The first gap of a non-separable three-dimensional optical lattice, without searching the zone

An atom in the infinite continuum has H = −(∂x² + 2∂y² + 0.75∂z²) + V, of period 2π in each coordinate, with

V = −0.8 C₁ − 0.4 C₂ − 0.5 C₃ − 0.05 C₄ − 0.1 C₅ + 0.3 C₆ + 0.1 C₇
C₁ = cos x
C₂ = cos y
C₃ = cos z
C₄ = cos x cos z
C₅ = cos y cos z
C₆ = cos y cos 2z
C₇ = cos 2x cos y cos z

All quantities are dimensionless, and Eₙ(k) is the nth Bloch level. Bound Δ = min E₂(k) − max E₁(k).

Bounds are rounded outwards (lower ones down, upper ones up). Percentages and bounds on Δ come from the printed numbers.

First compare with separable potentials. For factors in [−1, 1], a product falls short of 1 by at most the sum of their shortfalls, and is at most the mean of their squares. Both bounds are exact at the origin:

−1 + cos x + cos z ≤ C₄ ≤ 1/2 + (1/4) cos 2x + (1/4) cos 2z
−1 + cos y + cos z ≤ C₅ ≤ 1/2 + (1/4) cos 2y + (1/4) cos 2z
−1 + cos y + cos 2z ≤ C₆ ≤ 1/2 + (1/4) cos 2y + (1/4) cos 4z
−2 + cos 2x + cos y + cos z ≤ C₇ ≤ 1/2 + (1/6) cos 4x + (1/6) cos 2y + (1/6) cos 2z
V ≥ V₋ = −0.575 − 0.8 cos x + 0.0875 cos 2x − 0.025 cos 2y − 0.4 cos z + 0.2625 cos 2z
V ≤ V₊ = 0.35 − 0.85 cos x + (1/60) cos 4x − 0.5 cos y + (11/120) cos 2y − 0.65 cos z + (1/60) cos 2z + 0.075 cos 4z

Their bands are sums of one-dimensional bands, whose edges are periodic or antiperiodic levels. Leaving out the constants:

axis | V₋: band 1 starts above | V₋: band 2 starts above | V₊: band 1 ends below
x | −0.251 | 0.534 | −0.248
y | −0.001 | 0.499 | 0.241
z | −0.089 | 0.306 | −0.191

So E₁ ≤ 0.35 − 0.248 + 0.241 − 0.191 = 0.152 and, exciting along z, E₂ ≥ −0.575 − 0.251 − 0.001 + 0.306 = −0.521. These bounds overlap, so they don't decide whether there is a gap.

Next put walls at x, y, z = ±π. Every Bloch state is allowed by free (Neumann) walls, and every state within hard (Dirichlet) walls obeys any Bloch condition. So at all k, E₂ is at least the second free level N₂, and E₁ at most the first hard level D₁. The box's states separate by parity. Term by term V ≥ −(0.8×1 + 0.4×1 + 0.5×1 + 0.05×1 + 0.1×1 + 0.3×1 + 0.1×1) = −2.25, and subdividing the cell proves V ≥ v = −1.63.

The factor cosⁿ(x/2) vanishes on the walls, and has ⟨−∂x²⟩ = n²/(8n − 4) and ⟨cos hx⟩ = n!²/[(n − h)!(n + h)!]. The product with n = 2, 1 and 2 has kinetic energy 1/3 + 1/2 + 1/4, and ⟨C₁⟩ = 2/3, ⟨C₂⟩ = 1/2, ⟨C₃⟩ = 2/3, ⟨C₄⟩ = 4/9, ⟨C₅⟩ = 1/3, ⟨C₆⟩ = 1/12 and ⟨C₇⟩ = 1/18. So D₁ ≤ −0.008.

N₂ is the least of the second all-even free level and the other parities' lowest ones.

In large bases of sines and cosines, Ritz's method and a Schur complement, with V ≥ −1.63 on the omitted functions, give:

walls | first function | its energy | lowest level | second level
free | 1 | 0 | [−0.464, −0.463] | [0.593, 0.594]
free | sin(z/2) | 0.4375 | [0.08237, 0.08238] | –
free | sin(y/2) | 0.7 | [0.270, 0.271] | –
free | sin(x/2) | 0.65 | [0.368, 0.369] | –
free | sin(y/2) sin(z/2) | 1.1125 | [0.830, 0.831] | –
free | sin(x/2) sin(z/2) | 1.075 | [0.888, 0.889] | –
free | sin(x/2) sin(y/2) | 1.35 | [1.115, 1.116] | –
free | sin(x/2) sin(y/2) sin(z/2) | 1.75 | [1.625, 1.626] | –
hard | cos(x/2) cos(y/2) cos(z/2) | 0.05 | [−0.05175, −0.05174] | –

So N₂ ≥ 0.08237, from the sin(z/2) level, D₁ ≤ −0.05174, and Δ ≥ 0.13411. Conversely, E₂ ≤ 0.08238 at k = (0, 0, 1/2) and E₁ ≥ −0.05175 at (1/2, 1/2, 1/2), so Δ ≤ 0.13413. Reflected in the walls, a box's states are Bloch states, and here the walls lose nothing within the precision. Smaller bases, with at least one function for each level, fall short of that upper bound on Δ as follows.

kinetic energy up to | free functions | N₂ ≥ | D₁ ≤ | Δ ≥ | relative shortfall | time
1 | 11 | −0.74 | 0.06 | −0.80 | 696% | 74 ms
2.5 | 28 | 0.02 | 0.03 | −0.01 | 107% | 0.2 s
5 | 65 | 0.0817 | −0.0499 | 0.1316 | 1.9% | 0.1 s
10 | 159 | 0.08236 | −0.05167 | 0.13403 | 0.075% | 0.1 s
20 | 398 | 0.08237 | −0.05174 | 0.13411 | 0.015% | 0.2 s

Moving one pair of walls to 0 and 2π gives N₂ ≥ −0.42 and D₁ ≤ 0.732 for x; N₂ ≥ −0.138 and D₁ ≤ 0.355 for y; N₂ ≥ −0.422 and D₁ ≤ 0.445 for z. Each of these fails to separate the bands.